Frustrating spins 1/2 on a gyroelongated square pyramid

All 9 sites have spin s = 1/2. H = Σ J Sᵢ·Sⱼ over 20 bonds:
J = 3 on 1–9, 2–9, 3–9, 4–9
J = −1 on 1–5, 2–6, 3–7, 4–8, 5–6, 5–8, 6–7, 7–8
J = x on 1–2, 1–4, 1–6, 2–3, 2–7, 3–4, 3–8, 4–5
As x rises from 0, bound the first point x* at which the ground state's total spin changes.

Bounds are rounded outwards (lower ones down, upper ones up), and the intercepts and slopes of the states' lines are rounded up. Percentages come from the printed bounds.

Write H = A + xB. For x ≤ 0, Lieb–Mattis applies to the sublattices {1…8} and {9}, of spins 8×1/2 = 4 and 1/2, so S = 7/2. Let E be the lowest energy with S = 7/2, and F that of the other 4 sectors. Certified diagonalization (<0.1 s) gives, at x = 0:
S | multiplets | energy ≥ | slope ⟨B⟩ ≤
1/2 | 42 | −4.547 | −0.485
3/2 | 48 | −4.921 | −0.046
5/2 | 27 | −5.374 | 0.862
7/2 | 8 | −6.411 | 1.921
9/2 | 1 | 0.999 | 2.001

Split B into solvable pieces, with S(…) summing spins:
  S₁·S(2,6) ≥ −(1/2)×(1 + 1) = −1; likewise S₂·S(3,7), S₃·S(4,8) and S₄·S(1,5)
So B ≥ −4×1 = −4. By Weyl, F ≥ −5.374 − 4x while E's state at x = 0 gives E ≤ −6.41 + 1.921x, so x* ≥ 1.036/5.921 ≥ 0.174.

E and F are concave, so they lie above their chords and below their states' lines ⟨A⟩ + x⟨B⟩. The spin holds while one of E's lines is under F's chords, and has changed once one of F's lines is under E's chords. A coarse scan first finds the spin changed at x = 1, so start there.
x = 1: E ≥ −4.501 with line −6.399 + 1.901x, and F ≥ −5.894 (S = 1/2) with line −3.893 − 1.999x.
  −6.41 + 1.921x minus F's chord is −1.036 at 0 and 1.405 at 1, so x* ≥ 1×1.036/2.441 ≥ 0.42.
  −3.893 − 1.999x minus E's chord is 2.518 at 0 and −1.391 at 1, so x* ≤ 1×2.518/3.909 ≤ 0.65.
x = 0.5: E ≥ −5.453 with line −6.408 + 1.912x, and F ≥ −5.028 (S = 1/2) with line −4.321 − 1.412x.
  [0, 0.5] is safe: at worst, at 0.5, −5.452 < −5.028.
  −6.408 + 1.912x minus F's chord is −0.424 at 0.5 and 1.398 at 1, so x* ≥ 0.5 + 0.5×0.424/1.822 ≥ 0.616.
  −4.321 − 1.412x minus E's chord is 0.426 at 0.5 and −1.232 at 1, so x* ≤ 0.5 + 0.5×0.426/1.658 ≤ 0.629.
x = 0.635: E ≥ −5.1951 with line −6.4067 + 1.9083x, and F ≥ −5.2318 (S = 1/2) with line −4.2142 − 1.6022x.
  −6.4067 + 1.9083x minus F's chord is −0.42455 at 0.5 and 0.0368705 at 0.635, so x* ≥ 0.5 + 0.135×0.42455/0.4614205 ≥ 0.6242.
  −4.2142 − 1.6022x minus E's chord is 0.4377 at 0.5 and −0.036497 at 0.635, so x* ≤ 0.5 + 0.135×0.4377/0.474197 ≤ 0.6247.

So 0.6242 ≤ x* ≤ 0.6247. The width is 0.080% of the lower end, and Weyl's bound reached 28% of that end. To first order in x, S = 3/2 would cross at (−4.921 + 6.411)/(1.921 + 0.046) ≈ 0.757. Classical spins start to cant near 0.671. Further diagonalization finds a ground state with S = 1/2 at x = 0.626, 1, 1.5, 2, 3, 5 and 10.